A Delsarte–Yudin test of the Witting polytope as a ground state of 1/r⁶ on ℂP³

N = 40 pure states of a system with 4 levels act as classical particles. Unit vectors x and y have the distance r = √(1 − |⟨x,y⟩|²). The energy E sums 1/r⁶ over all 780 pairs, and E₀ is its minimum. The candidate is the 40 complex lines through the roots of E₈, taken as an Eisenstein lattice.

The bounds from lower degrees are rounded down.

Squared overlaps of different lines are 0 or 1/3. The lines form a tight frame, so those with one line sum to 40/4 = 10, and 27 are 1/3.

With t = |⟨x,y⟩|², a pair has f(t) = 1/(1 − t)³. The zonal polynomials of ℂP³ are P₁ = (4t − 1)/3, P₂ = (15t² − 10t + 1)/6, P₃ = (56t³ − 63t² + 18t − 1)/10, P₄ = (210t⁴ − 336t³ + 168t² − 28t + 1)/15, … Decimals are calculated from unrounded values, and then rounded.
t | partners n | f | P₁ | P₂ | P₃ | P₄
0 | 12 | 1 | −1/3 | 1/6 | −1/10 | 1/15
1/3 | 27 | 27/8 | 1/9 | −1/9 | 1/135 | 13/405
So E/N = ½ Σ n f = 825/16. The candidate's structure factors S_k = 1 + Σ n P_k are S₁ = 0, S₂ = 0, S₃ = 0, S₄ = 8/3, so it's a 3-design. Any configuration's S_k are sums of squares, and for h = Σ c_k P_k,
2E/N = 40c₀ − h(1) + Σ n (f − h) + Σ_(k≥1) c_k S_k.
A bound needs h ≤ f and c₁, c₂, … ≥ 0.

Equality needs h to touch f at each of the candidate's values of t, tangentially except at 0. That takes degree 2, which the design's strength covers. The divided differences of f at 0, 1/3, 1/3 are
order 0: 1, 27/8, 27/8
order 1: 57/8, 243/16
order 2: 387/16
Newton's products expand as
t = 1/4 + (3/4) P₁
t(t − 1/3) = 1/60 + (1/4) P₁ + (2/5) P₂
So h = 1019/320 + (729/64) P₁ + (387/40) P₂. The slack f − h = (9/16)t(t − 1/3)²(63 − 102t + 43t²)/(1 − t)³ is nonnegative on [0, 1).

Hence E₀/N ≥ (40c₀ − h(1))/2 = (40 × 1019/320 − 97/4)/2. Both slack sums vanish exactly on the candidate, so it is a ground state, and E₀/N = 51.5625 exactly. Newton's products have no negative coefficient on P₁, P₂, …, so the proof works for every f with nonnegative derivatives: the candidate is universally optimal in Cohn and Kumar's sense.

Lower degrees give 42.8 (degree 1, contacts at 0.231).